Building a superpotential for the Hellmann pseudopotential, one function at a time

In the continuum in three dimensions, H = −½∇² + V(r) in atomic units, with V(r) = −1/r + 20e^(−0.5r)/r. Bound the lowest level E with ℓ = 0 and with ℓ = 1 by factorizing H. Errors are relative to the binding energy.

Bounds are rounded outwards (lower ones down, upper ones up). Errors come from the printed numbers, unless stated otherwise.

For ℓ = 0 and any φ(r), let A = d/dr − 1/r + φ. On reduced radial functions H = ½A†A + L, where L = V + ½(φ′ + 2φ/r − φ²), so E ≥ inf L (Barta), as A†A ≥ 0. If the solution of Au = 0 has a finite norm and energy, it gives the upper bound ⟨L⟩. Maximizing inf L is a convex problem. Of 26 candidate terms, each step adds the one that does best and can be rounded and proved in interval arithmetic, with near ties going to the shorter formula. A few of the others, picked by rank, are compared with it, using unrounded and uncertified optima. The tables give each step's bounds, L at a few radii, and the time to round and prove the lower bound. Errors are measured from the middle of the node count's interval.

1. Alone, r/(2500 + r²) leaves an error of 28%. Using r e^(−0.0004r²) instead would make it about the same, and using r e^(−0.02r) instead would make it about the same. With φ = 35r/(2500 + r²), L = −1/r + 20e^(−0.5r)/r + 52.5/(2500 + r²) − 647.5r²/(2500 + r²)² ≥ −0.076, tightest at r ≈ 10 and 46. Here u = r (2500 + r²)^(−35/2).
2. Adding r e^(−0.04r²) removes 55% of the error. That gain would be 73% as large with e^(−0.2r), 23% with r/(25 + r²) and 12% with r/√(25 + r²). With φ = 28r/(2500 + r²) − 0.3r e^(−0.04r²), L = −1/r − 0.45e^(−0.04r²) + 0.012r²e^(−0.04r²) + 20e^(−0.5r)/r − 0.045r²e^(−0.08r²) + 42/(2500 + r²) + 8.4r²e^(−0.04r²)/(2500 + r²) − 420r²/(2500 + r²)² ≥ −0.0668, tightest at r ≈ 12. Here u = r (2500 + r²)⁻¹⁴ exp(−3.75e^(−0.04r²)).
3. Adding e^(−0.2r) removes 57% of the error. That gain would be 91% as large with r e^(−0.01r²), 56% with 1/(5 + r) and 29% with 1/√r. With φ = 30.9r/(2500 + r²) − 0.17r e^(−0.04r²) − 0.6e^(−0.2r), φ′ = −30.9(50 + r)(r − 50)/(2500 + r²)² + 0.0068(2r² − 25)e^(−0.04r²) + 0.12e^(−0.2r) and L ≥ −0.0625, tightest at r ≈ 11 and 44.
4. Adding r/(25 + r²) removes 85% of the error. That gain would be 97% as large with e^(−0.1r). With φ = 22r/(2500 + r²) − 0.06r e^(−0.04r²) − 1.748e^(−0.2r) + 2.16r/(25 + r²), φ′ = −22(50 + r)(r − 50)/(2500 + r²)² + 0.0024(2r² − 25)e^(−0.04r²) + 0.3496e^(−0.2r) − 2.16(5 + r)(r − 5)/(25 + r²)² and L ≥ −0.05975, tightest at r ≈ 7.5 and 18.
5. Adding e^(−0.05r) removes 96% of the error. That gain would be 98% as large with 1/(10 + r). With φ = 13.35r/(2500 + r²) − 0.009r e^(−0.04r²) − 2.752e^(−0.2r) + 12.89r/(25 + r²) − 1.16221e^(−0.05r), φ′ = −13.35(50 + r)(r − 50)/(2500 + r²)² + 0.00036(2r² − 25)e^(−0.04r²) + 0.5504e^(−0.2r) − 12.89(5 + r)(r − 5)/(25 + r²)² + 0.0581105e^(−0.05r) and L ≥ −0.059299, tightest at r ≈ 10 and 17.

A validated node count gives −0.059277830 < E < −0.059277829.
step | lower | error | upper | error | L(6) | L(9.4) | L(13) | L(17) | L(30) | time
1 | −0.076 | 28% | 0.100 | 269% | 0.0164 | −0.0753 | −0.0703 | −0.0638 | −0.0683 | 30 ms
2 | −0.0668 | 13% | −0.05855 | 1.2% | −0.0535 | −0.0536 | −0.0664 | −0.0591 | −0.0537 | 60 ms
3 | −0.0625 | 5.4% | −0.05901 | 0.45% | −0.0581 | −0.0604 | −0.0613 | −0.0564 | −0.0588 | 0.1 s
4 | −0.05975 | 0.80% | −0.05916 | 0.20% | −0.05185 | −0.05928 | −0.05974 | −0.05974 | −0.05758 | 0.2 s
5 | −0.059299 | 0.036% | −0.05927767 | 0.00027% | −0.059280 | −0.059295 | −0.059277 | −0.059299 | −0.059215 | 0.3 s

Refitting without one term multiplies the final unrounded error by 42 (r/(2500 + r²)), 5.0 (r e^(−0.04r²)), 67 (e^(−0.2r)), 27 (r/(25 + r²)) and 23 (e^(−0.05r)). At step 4 the dual optimum (uncertified), the lowest-energy distribution that these terms can't rule out, puts probabilities 0.19, 0.58 and 0.23 at r ≈ 7.66, 12.6 and 18.7. Its ⟨r⟩ ≈ 13.1 and ⟨V⟩ ≈ −0.0707 compare with the true 13.2 and −0.0705.

For ℓ = 1, L = V + ½(φ′ + 4φ/r − φ²).

1. Alone, r/√(400 + r²) leaves an error of 18%. Using r e^(−0.0004r²) instead would make it about the same, and using r e^(−0.02r) instead would make it 1.1 times as large. With φ = 0.34r/√(400 + r²), L = −1/r + 0.85/√(400 + r²) + 20e^(−0.5r)/r − 0.0578r²/(400 + r²) − 0.17r²/(400 + r²)^(3/2) ≥ −0.0618, tightest at r ≈ 10. Here u = r² exp(−0.34√(400 + r²)).
2. Adding r e^(−0.04r²) removes 56% of the error. That gain would be 28% as large with e^(−0.2r). With φ = 0.33r/√(400 + r²) − 0.24r e^(−0.04r²), L = −1/r − 0.6e^(−0.04r²) + 0.0096r²e^(−0.04r²) + 0.825/√(400 + r²) + 20e^(−0.5r)/r − 0.0288r²e^(−0.08r²) + 0.0792r²e^(−0.04r²)/√(400 + r²) − 0.05445r²/(400 + r²) − 0.165r²/(400 + r²)^(3/2) ≥ −0.0565, tightest at r ≈ 13. Here u = r² exp(−0.33√(400 + r²) − 3e^(−0.04r²)).
3. Adding e^(−0.2r) removes 29% of the error. That gain would be 89% as large with r e^(−0.01r²). With φ = 0.327r/√(400 + r²) − 0.17r e^(−0.04r²) − 0.29e^(−0.2r), φ′ = 130.8/(400 + r²)^(3/2) + 0.0068(2r² − 25)e^(−0.04r²) + 0.058e^(−0.2r) and L ≥ −0.0553, tightest at r ≈ 12 and 110.

A validated node count gives −0.052369 < E < −0.052368.
step | lower | error | upper | error | L(6) | L(10) | L(14) | L(18) | L(30) | time
1 | −0.0618 | 18% | −0.0381 | 27% | 0.0346 | −0.0616 | −0.0566 | −0.0525 | −0.0530 | 60 ms
2 | −0.0565 | 7.9% | −0.05216 | 0.40% | −0.0525 | −0.0499 | −0.0557 | −0.0519 | −0.0513 | 0.1 s
3 | −0.0553 | 5.6% | −0.05223 | 0.26% | −0.0529 | −0.0536 | −0.0535 | −0.0501 | −0.0506 | 0.1 s

At step 2 the dual optimum (uncertified), the lowest-energy distribution that these terms can't rule out, puts probabilities 0.012, 0.961 and 0.027 at r ≈ 5.75, 12.7 and 120. Its ⟨r⟩ ≈ 15.5 and ⟨V⟩ ≈ −0.0730 compare with the true 14.1 and −0.0685.

These factorizations alone put the excitation energy between 0.0039 and 0.0071.